Three proposed lower bounds for three attracting masses, 1, 3 and 5

In the 3D continuum (ħ = 1), three particles with masses 1, 3 and 5 have
H = p₁²/2 + p₂²/6 + p₃²/10 − 5/r₁₂ − 3/r₁₃ − 3/r₂₃.
E is the bottom of the spectrum at zero total momentum.
Test these claims.
(a) Pair 12 has at least −75/8, and particle 3, with reduced mass 20/9, is bound best when the pair is one point, so E ≥ −75/8 − (20/9)·6²/2.
(b) E is concave in the inverse masses and couplings, so they may be replaced by their means, 23/45 and 11/3. Hall and Post's bound then gives E ≥ −(9/8)·(11/3)²/(23/45).
(c) With reduced masses 3/4, 5/6 and 15/8, no pair can lie below its own ground state, so E ≥ −75/8 − 15/4 − 135/16.

Final and intermediate bounds are rounded outwards (lower ones down, upper ones up) unless marked otherwise, with their coefficients rounded in the safe direction. Gaps come from the printed bounds.

1. A trial state. Any state's mean energy bounds E from above. Put r₁₂ = x + y, r₁₃ = x + z, r₂₃ = y + z, with volume r₁₂r₁₃r₂₃ dx dy dz. For the weight exp(−αx − βy − γz), let Π = αβγ. In units of 1/Π³, the overlap (the integral of 1) is 2(α + β + γ)(αβ + αγ + βγ) − 4Π, and the integral of 1/r₁₂ is 2α²β² + (α + β + γ)Π. By parts, ψ = e^(−F) has ⟨p²⟩ = ⟨∇²F⟩/2. Take ψ = exp(−r₁₂/2 − r₁₃/2 − r₂₃).
ψ² has (α, β, γ) = (2, 3, 3), Π = 18 and overlap 2·8·21 − 4·18 = 264. 1/r₁₂ gives 2·6² + 144 = 216, 1/r₁₃ gives 2·6² + 144 = 216 and 1/r₂₃ gives 2·9² + 144 = 306.
Then p₁² gives (1/2)·216 + (1/2)·216 = 216, p₂² gives (1/2)·216 + 306 = 414 and p₃² gives (1/2)·216 + 306 = 414. The kinetic energy is (1/2)·216 + (1/6)·414 + 0.1·414 = 218.4 and the net attraction is 5·216 + 3·216 + 3·306 = 2646.
Multiplying the exponents by λ gives ⟨H⟩ ≤ 0.82728λ² − 10.022λ. At λ ≈ 6.057, E ≤ −10.022²/(4·0.82728) ≤ −30.35.

2. A bound that holds. Each of these momenta is conjugate to its pair's separation, and is squared using p₁ + p₂ + p₃ = 0:
k₁₂ = 3p₁/4 − p₂/4, k₁₂² = 3p₁²/4 + p₂²/4 − 3p₃²/16
k₁₃ = 3p₁/4 − p₃/4, k₁₃² = 3p₁²/4 − 3p₂²/16 + p₃²/4
k₂₃ = p₂/2 − p₃/2, k₂₃² = −p₁²/4 + p₂²/2 + p₃²/2
The kinetic energy is at least 0.446k₁₂² + 0.294k₁₃² + 0.22k₂₃², term by term:
p₁²: (3/4)·0.446 + (3/4)·0.294 − (1/4)·0.22 = 1/2
p₂²: (1/4)·0.446 − (3/16)·0.294 + (1/2)·0.22 ≤ 1/6
p₃²: −(3/16)·0.446 + (1/4)·0.294 + (1/2)·0.22 ≤ 0.1
As ak² − g/r ≥ −g²/(4a), E ≥ −(25/0.446 + 9/0.294 + 9/0.22)/4 ≥ −31.90.

3. The claims.
(a) comes to −49.38 (rounded down), and is sound. In Jacobi coordinates the kinetic energy has no cross term, and at fixed r₁₂ the outer part can be shared as 3 : 3 between two atoms.
(b) comes to −29.60 (rounded down), and is false: the trial state lies at least 0.75 below it. Concavity runs the other way: the symmetric system is the mean of the six relabellings of this one, so its energy is at least E.
(c) comes to −21.57 (rounded down), and is false: the trial state lies at least 8.78 below it. At zero total momentum the pairs' kinetic energies add up to the total only with the weights (mᵢ + mⱼ)/9, which are 4/9, 2/3 and 8/9.

Result: −31.90 ≤ E ≤ −30.35. Relative to the trial state's total binding, 30.35, the gaps are 5.1% (shared kinetic energy) and 62.7% (claim (a)).